Whole electrons as constraints: singlet H₂PB as the B–P bond stretches, (6e, 6o)

The model geometry, chosen for the singlet, is Cs, with these bond lengths in Å: B–P 1.95; each P–H 1.44. Angles: H1–P–H2 93°, H1–P–B 84°. From there B–P is set to r = 1.95, 3.9, 4.9 and 6.2 Å, the pieces moving rigidly. At each point H is the Coulomb Hamiltonian of 6 electrons in the 6 active orbitals of a ¹A′ CASSCF/cc-pVDZ solution, with 8 inner orbitals (6 a′, 2 a″) kept full. This finite model is defined by its integrals in double precision, and its lower bounds say nothing about the continuum.

The active orbitals are rotated to diagonalize their Löwdin population on one side of the bond, A (B), assigned to A if that exceeds ½, and made natural within each side. At 6.2 Å, A has orbitals 1, 2, 3 and 4 of these (Cs labels):
1 (a′): B 2s
2 (a′): B 2p
3 (a″): B 2p
4 (a′): B 2p
5 (a′): on P; P 3s 76%, P 3p 18%
6 (a′): P 3p

E(r) is H's lowest singlet eigenvalue, in millihartree (mEh) from −366.511 hartree, and the stretching energy is E(6.2 Å) − E(1.95 Å). Do the density-matrix lower bounds share out fractions of an electron, and what does it buy to forbid that?

Energy bounds are rounded outwards (lower ones down, upper ones up). The gaps and percentages that follow come from the printed numbers, and are rounded up where marked ≤.

⟨H⟩ is linear in the one- and two-electron density matrices (the moments), so its minimum under conditions that every state obeys is a lower bound, here certified in interval arithmetic. The minimizing moments are called the optimum. With annihilators a, occupations n = a†a and their total N, ⟨B†B⟩ ≥ 0 for any linear combination B of monomials aa (D), a†a† (Q) or a†a (G). For aaa (T1) or a†aa (T2), the three-electron terms cancel in ⟨B†B + BB†⟩ ≥ 0. The moments are spin-invariant, and obey the sum rules ⟨X(N − 6)⟩ = ⟨XS_z⟩ = 0 for X = 1 or a†a.

A count K, meaning a sum of occupations with integer coefficients, has integer eigenvalues, so ⟨(K − j)(K − j − 1)⟩ ≥ 0 for every whole j. This cut is linear in the moments. It says that if ⟨K⟩ has the fractional part f, then K's variance is at least f(1 − f), where G only asks for 0.

Full CI gives a numerically exact trial state Ψ, and a stretching energy of 83.219 mEh. Each lower bound below is followed by its gap to the trial energy, as a share of that. N_A counts the active electrons on A, and is listed by its mean and variance (rounded and uncertified).
r | E ≤ | N_A in Ψ | E ≥ by DQG | its N_A | E ≥ by DQG+T1+T2 | its N_A
1.95 Å | 0.009 | 3.147, 0.440 | −4.29 (5.2%) | 3.156, 0.426 | −0.037 (0.055%) | 3.147, 0.440
3.9 Å | 77.734 | 2.985, 0.044 | 72.96 (5.7%) | 2.985, 0.041 | 77.725 (0.011%) | 2.985, 0.044
4.9 Å | 82.632 | 2.999, 0.004 | 77.53 (6.1%) | 2.999, 0.004 | 82.629 (0.0036%) | 2.999, 0.004
6.2 Å | 83.228 | 3.000, 0.000 | 78.05 (6.2%) | 3.000, 0.000 | 83.227 (≤ 0.0013%) | 3.000, 0.000
At 6.2 Å neither optimum clearly breaks the cut for N_A, but other counts can still be too sharp.

At 6.2 Å, Ψ has the leading weights |210021⟩ 0.946, |012021⟩ 0.027, |010221⟩ 0.027 (digits are occupations), and the mean occupations 1.89, 1.00, 0.05, 0.05, 2.00, 1.00. The DQG optimum has 1.86, 0.98, 0.08, 0.08, 2.00, 1.00. A search over coefficients 0 and ±1 now adds, at first one at a time, cuts that are violated by over 0.001 (n with no arrow counts both spins). Each line describes the optimum under the cuts above it, only the first few are shown, and a sum marked ≈ was taken before rounding. From DQG, each line's cut is the best of up to six tried.

From DQG, where E ≥ 78.05:
K = n₁↑ + n₆↑ − n₁↓ has the mean 0.928 + 0.500 − 0.928 ≈ 0.500 and, from its terms' variances and covariances, the variance 0.067 + 0.250 + 0.067 + 2(−0.012 − 0.066 − 0.010) ≈ 0.207, below 0.500×0.500 = 0.250 (in Ψ, 0.500 and 0.250). Imposing ⟨K(K − 1)⟩ ≥ 0 gives E ≥ 81.347, with 64% of the gap closed.
K = n₁↓ + n₂ + n₃ + n₄ − n₆ has the mean 1.060 and the variance 0.034, below 0.060×0.940 = 0.056 (in Ψ, 1.054 and 0.052). Imposing ⟨(K − 1)(K − 2)⟩ ≥ 0 gives E ≥ 81.541, with 67% of the gap closed so far.
K = n₁↑ + n₃↓ + n₄↓ + n₆↓ − n₁↓ − n₃↑ − n₄↑ has the mean 0.500 and the variance 0.233, below 0.500×0.500 = 0.250 (in Ψ, 0.500 and 0.250). Imposing ⟨K(K − 1)⟩ ≥ 0 gives E ≥ 81.632, with 69% of the gap closed so far.
K = n₁↑ + n₂↓ + n₅ + n₆ − n₁↓ has the mean 3.4886 and the variance 0.2483, below 0.4886×0.5114 = 0.2499 (in Ψ, 3.5000 and 0.2500). Imposing ⟨(K − 3)(K − 4)⟩ ≥ 0 gives E ≥ 81.658, with 70% of the gap closed so far.

At 3.9 Å, the orbitals are 1 [B 2s, a′], 2 [B 2p, a′], 3 [B 2p, a′], 4 [B 2p, a″], 5 [on P, a′] and 6 [P 3p, a′], with the first 4 on A. Ψ has the leading weights |210021⟩ 0.903, |200022⟩ 0.026, |010221⟩ 0.026, |012021⟩ 0.026, and the mean occupations 1.89, 0.99, 0.06, 0.06, 2.00, 1.02. The DQG optimum has 1.85, 0.95, 0.09, 0.09, 2.00, 1.02.

From DQG, where E ≥ 72.96:
K = n₁↑ + n₆↑ − n₁↓ has the mean 0.927 + 0.508 − 0.927 ≈ 0.508 and, from its terms' variances and covariances, the variance 0.068 + 0.250 + 0.068 + 2(−0.012 − 0.066 − 0.007) ≈ 0.218, below 0.508×0.492 = 0.250 (in Ψ, 0.508 and 0.251). Imposing ⟨K(K − 1)⟩ ≥ 0 gives E ≥ 74.38, with 30% of the gap closed.
K = n₂↑ + n₆↑ − n₂↓ has the mean 0.510 and the variance 0.238, below 0.510×0.490 = 0.250 (in Ψ, 0.508 and 0.251). Imposing ⟨K(K − 1)⟩ ≥ 0 gives E ≥ 74.44, with 31% of the gap closed so far.
K = n₄↑ + n₆↑ − n₄↓ has the mean 0.5094 and the variance 0.2443, below 0.5094×0.4906 = 0.2499 (in Ψ, 0.5079 and 0.2499). Imposing ⟨K(K − 1)⟩ ≥ 0 gives E ≥ 74.45, with 31% of the gap closed so far.
K = n₃↑ + n₆↑ − n₃↓ has the mean 0.5095 and the variance 0.2410, below 0.5095×0.4905 = 0.2499 (in Ψ, 0.5079 and 0.2502). Imposing ⟨K(K − 1)⟩ ≥ 0 gives E ≥ 74.66, with 36% of the gap closed so far.

The lower bounds after up to 24 such cuts each (at most 12 a round), with the share of each gap that the cut for N_A alone closes, and that all of them close (– if the search found none violated by over 0.001 at the start, or there was no gap):
r | DQG and cuts | N_A alone | all cuts | DQG+T1+T2 and cuts | N_A alone | all cuts
1.95 Å | −3.99 (4.8%) | – | 7.0% | −0.037 (0.055%) | – | –
3.9 Å | 74.66 (3.7%) | – | 36% | 77.725 (0.011%) | – | –
4.9 Å | 81.007 (2.0%) | – | 68% | 82.629 (0.0036%) | – | –
6.2 Å | 82.109 (1.3%) | – | 78% | 83.227 (≤ 0.0013%) | – | –

At 6.2 Å, DQG with cuts (9.6 s, the whole search included) is still looser than DQG+T1+T2 without (1.8 s). In this orbital space the stretching energy is at least 78.05 − 0.009 = 78.041 mEh by DQG, and at least 83.227 − 0.009 = 83.218 by DQG+T1+T2.